Completing the square for a quadratic potential with a 1/r⁴ core in three dimensions

(a) A particle in three dimensions has H = −∇² + V with V = r² + 1/(2r⁴) (ħ²/2m = 1). E₀ is its lowest energy. Bound E₀ from below by factorizing H, and from above by a trial state.
(b) As in (a), with V = r² + 2/r⁴.
(c) As in (a), with V = r² + 4/r⁴.

Bounds are rounded outwards (lower ones down, upper ones up). Gaps, and the percentages by which bounds miss, come from the rounded numbers as printed.

(a) The ground state has no node, so work among radial states. Here ∇²ψ = ψ″ + 2ψ′/r, with weight r².

For real W(r), integrating ‖ψ′ + Wψ‖² by parts gives H = A†A + U, with A = d/dr + W and U = V + div W − W², where div W = W′ + 2W/r (it is enough to treat ψ that vanish near r = 0). As A†A ≥ 0, E₀ ≥ inf U, and a number lies under U if the difference can be written with no negative term.

With W = ar, U = (1 − a²)r² + 3a + 1/(2r⁴), and inf U is largest near a = 0.890. For W = 3r/4,
  div W = 9/4 and W² = 9r²/16
  U = 7r²/16 + 9/4 + 1/(2r⁴)
  r⁴(U − 31/10) = 7r⁶/16 − 17r⁴/20 + 1/2 = (r² − 4/3)²(7r²/16 + 23/84) + (3/70)(r² − 5/9)² ≥ 0
so E₀ ≥ 31/10 = 3.1.

With W = br + a/r², U = (1 − b²)r² + 3b − 2ab/r + (1/2 − a²)/r⁴, and inf U is largest near a = −0.707 and b = 0.898. For W = 9r/10 − 7/(10r²),
  div W = 27/10 and W² = 81r²/100 − 63/(50r) + 49/(100r⁴)
  U = 19r²/100 + 27/10 + 63/(50r) + 1/(100r⁴)
  r⁴(U − 99/25) = 19r⁶/100 − 63r⁴/50 + 63r³/50 + 1/100 = (r − 3/2)²(19r⁴/100 + 3434r³/6075 + 4r²/675 + 4r/675 + 1/225) + 23r⁵/4860 + 77r⁴/32400 ≥ 0
so E₀ ≥ 99/25 = 3.96.

With W = sr + k + b/r + a/r², U = (1 − s²)r² − 2ksr − 2bs − k² + 3s + (−2as − 2bk + 2k)/r + (−2ak − b² + b)/r² − 2ab/r³ + (1/2 − a²)/r⁴, and inf U is largest near a = −0.634, b = −0.156, k = −0.102 and s = 1.00. For W = r − 1/10 − 4/(25r) − 63/(100r²),
  div W = 3 − 1/(5r) − 4/(25r²) and W² = r² − r/5 − 31/100 − 307/(250r) + 379/(2500r²) + 126/(625r³) + 3969/(10000r⁴)
  U = r/5 + 331/100 + 257/(250r) − 779/(2500r²) − 126/(625r³) + 1031/(10000r⁴)
  r⁴(U − 1029/250) = r⁵/5 − 403r⁴/500 + 257r³/250 − 779r²/2500 − 126r/625 + 1031/10000 = (r − 2/3)²[(1/5)r(r − 3/2)² + (91/1500)(r − 345/182)² + 9/7280] + (484/219375)(r − 141/88)² ≥ 0
so E₀ ≥ 1029/250 = 4.116.

Upper bound. The mean energy of any trial state is at least E₀. Take ψ = φ = r^(19/6) e^(−10r/3), so that ψ′/φ = 19/(6r) − 10/3. Averaging over the normalized φ², ⟨rⁿ⁺¹⟩/⟨rⁿ⟩ = (3n + 28)/20, so ⟨1/r⁴⟩ = 200/209, ⟨1/r²⟩ = 8/11, ⟨1/r⟩ = 4/5 and ⟨r²⟩ = 217/100. Then
  kinetic = ⟨100/9 − 190/(9r) + 361/(36r²)⟩ = 100/9 − 152/9 + 722/99 = 50/33
  potential = ⟨r² + 1/(2r⁴)⟩ = 217/100 + 100/209 = 55353/20900
and E₀ ≤ 50/33 + 55353/20900 < 4.164.

So 4.116 ≤ E₀ ≤ 4.164, a gap of 1.8% of the zero-point energy (2.63). Numerically (uncertified) E₀ ≈ 4.1306. On the same scale the lower bounds 3.100, 3.960 and 4.116 miss it by 39%, 6.5% and 0.56%, and the upper by 1.3%. In the numerical state, and for the last W, ⟨A†A⟩ makes up 2% of E₀ − 1029/250 and ⟨U − 1029/250⟩ the other 98%.

(b) With W = ar, U = (1 − a²)r² + 3a + 2/r⁴, and inf U is largest near a = 0.732. For W = r/2,
  div W = 3/2 and W² = r²/4
  U = 3r²/4 + 3/2 + 2/r⁴
  r⁴(U − 27/8) = 3r⁶/4 − 15r⁴/8 + 2 = (r² − 5/3)²(3r²/4 + 5/8) + 19/72 ≥ 0
so E₀ ≥ 27/8 = 3.375.

With W = br + a/r², U = (1 − b²)r² + 3b − 2ab/r + (2 − a²)/r⁴, and inf U is largest near a = −1.41 and b = 0.857. For W = 43r/50 − 7/(5r²),
  div W = 129/50 and W² = 1849r²/2500 − 301/(125r) + 49/(25r⁴)
  U = 651r²/2500 + 129/50 + 301/(125r) + 1/(25r⁴)
  r⁴(U − 237/50) = 651r⁶/2500 − 54r⁴/25 + 301r³/125 + 1/25 = (r − 5/3)²(651r⁴/2500 + 217r³/250 + r²/100 + 54r/3125 + 9/625) + 364r³/28125 + 347r²/22500 ≥ 0
so E₀ ≥ 237/50 = 4.74.

Upper bound. Take ψ = φ = r^(9/2) e^(−15r/4), so that ψ′/φ = 9/(2r) − 15/4. Averaging over the normalized φ², ⟨rⁿ⁺¹⟩/⟨rⁿ⟩ = 2(n + 12)/15, so ⟨1/r⁴⟩ = 1125/2816, ⟨1/r²⟩ = 45/88, ⟨1/r⟩ = 15/22 and ⟨r²⟩ = 208/75. Then
  kinetic = ⟨225/16 − 135/(4r) + 81/(4r²)⟩ = 225/16 − 2025/88 + 3645/352 = 45/32
  potential = ⟨r² + 2/r⁴⟩ = 208/75 + 1125/1408 = 377239/105600
and E₀ ≤ 45/32 + 377239/105600 < 4.979.

So 4.740 ≤ E₀ ≤ 4.979, a gap of 9.3% of the zero-point energy (2.58). Numerically (uncertified) E₀ ≈ 4.9615. On the same scale the lower bounds 3.375 and 4.740 miss it by 61% and 8.6%, and the upper by 0.68%. In the numerical state, and for the last W, ⟨A†A⟩ makes up 4% of E₀ − 237/50 and ⟨U − 237/50⟩ the other 96%.

(c) With W = ar, U = (1 − a²)r² + 3a + 4/r⁴, and inf U is largest near a = 0.633. For W = r/2,
  div W = 3/2 and W² = r²/4
  U = 3r²/4 + 3/2 + 4/r⁴
  r⁴(U − 31/8) = 3r⁶/4 − 19r⁴/8 + 4 = (r² − 2)²(3r²/4 + 1/2) + (1/8)(r² − 4)² ≥ 0
so E₀ ≥ 31/8 = 3.875.

With W = br + a/r², U = (1 − b²)r² + 3b − 2ab/r + (4 − a²)/r⁴, and inf U is largest near a = −2.00 and b = 0.837. For W = 4r/5 − 2/r²,
  div W = 12/5 and W² = 16r²/25 − 16/(5r) + 4/r⁴
  U = 9r²/25 + 12/5 + 16/(5r)
  r(U − 85/16) = 9r³/25 − 233r/80 + 16/5 = (r − 5/3)²(9r/25 + 67/64) + (49/320)(r − 29/21)² ≥ 0
so E₀ ≥ 85/16 > 5.312.

Upper bound. Take ψ = φ = r^(11/2) e^(−4r), so that ψ′/φ = 11/(2r) − 4. Averaging over the normalized φ², ⟨rⁿ⁺¹⟩/⟨rⁿ⟩ = (n + 14)/8, so ⟨1/r⁴⟩ = 512/2145, ⟨1/r²⟩ = 16/39, ⟨1/r⟩ = 8/13 and ⟨r²⟩ = 105/32. Then
  kinetic = ⟨16 − 44/r + 121/(4r²)⟩ = 16 − 352/13 + 484/39 = 4/3
  potential = ⟨r² + 4/r⁴⟩ = 105/32 + 2048/2145 = 290761/68640
and E₀ ≤ 4/3 + 290761/68640 < 5.570.

So 5.312 ≤ E₀ ≤ 5.570, a gap of 10% of the zero-point energy (2.56). Numerically (uncertified) E₀ ≈ 5.5591. On the same scale the lower bounds 3.875 and 5.312 miss it by 66% and 9.7%, and the upper by 0.43%. In the numerical state, and for the last W, ⟨A†A⟩ makes up 5% of E₀ − 85/16 and ⟨U − 85/16⟩ the other 95%.